Four estimates tested against bounds for atoms coupled to cavities on a trigonal bipyramid

The bonds ⟨ij⟩ are 1–2, 1–3, 1–4, 1–5, 2–3, 2–4, 2–5, 3–4, 3–5. N bosonic excitations hop by −Σ t(bᵢ†bⱼ + bⱼ†bᵢ). On sites 4 and 5 a two-level atom holds at most one, at energy δ, and elsewhere a cavity holds any number, at energy 0. On which side of the lowest eigenvalue E₀ do the usual estimates from three moments of a state φ fall?
  (a) N = 4; t = 1; δ = −1; φ is built from a configuration of lowest energy
  (b) N = 4; t = 3 on 1–2, 1–3, 2–3 and 2 elsewhere; δ = 4; φ is built from a configuration of lowest energy

Bounds are rounded outwards (lower ones down, upper ones up), while estimates and Ritz values are rounded to the nearest. Percentages come from the rounded numbers as printed.

(a) Use the symmetric wavefunction ψ of the N positions, labelled by the sites' occupations. A hop from a site with n bosons then carries a factor n. No off-diagonal element is positive, so by Perron–Frobenius some ground state is nonnegative and has every symmetry. Up to the site permutations (1 2 3), (1 2) and (4 5), the amplitudes (with their weights) are ψ₁ on 40000 (3), ψ₂ on 31000 (24), ψ₃ on 30010 (24), ψ₄ on 22000 (18), ψ₅ on 21100 (36), ψ₆ on 21010 (144), ψ₇ on 20011 (36), ψ₈ on 11110 (48), ψ₉ on 11011 (72). The weight w counts the configurations that share an amplitude, times N!/Π nᵢ!. H is symmetric for the squared norm Σ wψ², and ⟨H⟩ = Σ wψ(Hψ)/Σ wψ². On the amplitudes, H acts as
  (Hψ)₁ = −8ψ₂ − 8ψ₃
  (Hψ)₂ = −ψ₁ − ψ₂ − 2ψ₃ − 3ψ₄ − 3ψ₅ − 6ψ₆
  (Hψ)₃ = −ψ₁ − 2ψ₂ − ψ₃ − 6ψ₆ − 3ψ₇
  (Hψ)₄ = −4ψ₂ − 4ψ₅ − 8ψ₆
  (Hψ)₅ = −2ψ₂ − 2ψ₄ − 4ψ₅ − 4ψ₆ − 4ψ₈
  (Hψ)₆ = −ψ₂ − ψ₃ − ψ₄ − ψ₅ − 4ψ₆ − ψ₇ − 2ψ₈ − 2ψ₉
  (Hψ)₇ = −2ψ₃ − 4ψ₆ − 2ψ₇ − 4ψ₉
  (Hψ)₈ = −3ψ₅ − 6ψ₆ − ψ₈ − 3ψ₉
  (Hψ)₉ = −4ψ₆ − 2ψ₇ − 2ψ₈ − 4ψ₉

φ = (0, 0, 0, 0, 0, 0, 1, 0, 0) has Hφ = (0, 0, −3, 0, 0, −1, −2, 0, −2) and H²φ = (24, 12, 15, 8, 4, 13, 22, 12, 16). Its means of H, H² and H³ are −72/36, 792/36, −6840/36, so its energy is η = −2, with variance σ² = 18 and third central moment κ = −74. In the span of φ and Hφ, the Ritz values are η + y ± √(y² + σ²) with y = κ/(2σ²), here −73/18 ± √(1369/324 + 18) ≈ −8.770, 0.659, and φ's squared overlap with the lower state is p = [1 + y/√(y² + σ²)]/2 ≈ 0.282.

For any positive ψ, the lowest level is a weighted average of the entry-by-entry ratios Hψ/ψ, as the overlap of ψ with that nonnegative ground state shows. So the least ratio is a lower bound (Barta), while ⟨H⟩ is an upper bound. ψ = (27, 27, 19, 27, 27, 19, 15, 19, 15) gives Hψ = (−368, −368, −259, −368, −368, −259, −204, −259, −204), with ratios of about −13.63, −13.63, −13.63, −13.63, −13.63, −13.63, −13.6, −13.63, −13.6. The least gives E₀ ≥ −259/19 ≥ −13.6316, and ⟨H⟩ = (−29808 − 238464 − 118104 − 178848 − 357696 − 708624 − 110160 − 236208 − 220320)/(2187 + 17496 + 8664 + 13122 + 26244 + 51984 + 8100 + 17328 + 16200) ≤ −13.6261.

Hence −13.6316 ≤ E₀ ≤ −13.6261, a gap of 0.047% of the trial energy's depth below the best unsymmetrized configuration (at −2). Numerically (uncertified) E₀ ≈ −13.62612, so the lower bound has over 99% of the slack.

Set against that enclosure, the estimates from φ (with the Ritz values and p unrounded) are
  Weinstein, η − σ: −6.243, above E₀
  Temple, η − σ²/(β − η) with the upper Ritz value for β: −8.770, above E₀
  Davidson, which multiplies the lower Ritz value's gain on η by 2 − p: −13.631, undecided
  connected moments, η − σ⁴/κ: 2.378, above E₀
Temple's formula has returned the lower Ritz value, an upper bound: it needs a β that is at most the second level. Weinstein's interval η ± σ always holds some level, but here not the lowest.

(b) Now
  (Hψ)₁ = −24ψ₂ − 16ψ₃
  (Hψ)₂ = −3ψ₁ − 3ψ₂ − 4ψ₃ − 9ψ₄ − 9ψ₅ − 12ψ₆
  (Hψ)₃ = −2ψ₁ − 4ψ₂ + 4ψ₃ − 18ψ₆ − 6ψ₇
  (Hψ)₄ = −12ψ₂ − 12ψ₅ − 16ψ₆
  (Hψ)₅ = −6ψ₂ − 6ψ₄ − 12ψ₅ − 8ψ₆ − 8ψ₈
  (Hψ)₆ = −2ψ₂ − 3ψ₃ − 2ψ₄ − 2ψ₅ − 5ψ₆ − 2ψ₇ − 6ψ₈ − 4ψ₉
  (Hψ)₇ = −4ψ₃ − 8ψ₆ + 8ψ₇ − 12ψ₉
  (Hψ)₈ = −6ψ₅ − 18ψ₆ + 4ψ₈ − 6ψ₉
  (Hψ)₉ = −8ψ₆ − 6ψ₇ − 4ψ₈ + 2ψ₉

φ = (1, 0, 0, 0, 0, 0, 0, 0, 0) has Hφ = (0, −3, −2, 0, 0, 0, 0, 0, 0) and H²φ = (104, 17, 4, 36, 18, 12, 8, 0, 0). Its means of H, H² and H³ are 0/3, 312/3, −1416/3, so η = 0, with σ² = 104 and κ = −472. The Ritz values are −59/26 ± √(3481/676 + 104) ≈ −12.717, 8.178, and p ≈ 0.391.

ψ = (47, 47, 20, 47, 47, 20, 9, 20, 9) gives Hψ = (−1448, −1448, −616, −1448, −1448, −616, −276, −616, −276), with ratios of about −30.81, −30.81, −30.8, −30.81, −30.81, −30.8, −30.67, −30.8, −30.67. The least gives E₀ ≥ −1448/47 ≥ −30.8086, and ⟨H⟩ = (−204168 − 1633344 − 295680 − 1225008 − 2450016 − 1774080 − 89424 − 591360 − 178848)/(6627 + 53016 + 9600 + 39762 + 79524 + 57600 + 2916 + 19200 + 5832) ≤ −30.8013.

Hence −30.8086 ≤ E₀ ≤ −30.8013, a gap of 0.024% of the trial energy's depth below the best unsymmetrized configuration (at 0). Numerically E₀ ≈ −30.80133, so the lower bound has over 99% of the slack.

Set against that enclosure, the estimates from φ (with the Ritz values and p unrounded) are
  Weinstein: −10.198, above E₀
  Temple: −12.717, above E₀
  Davidson: −20.456, above E₀
  connected moments: 22.915, above E₀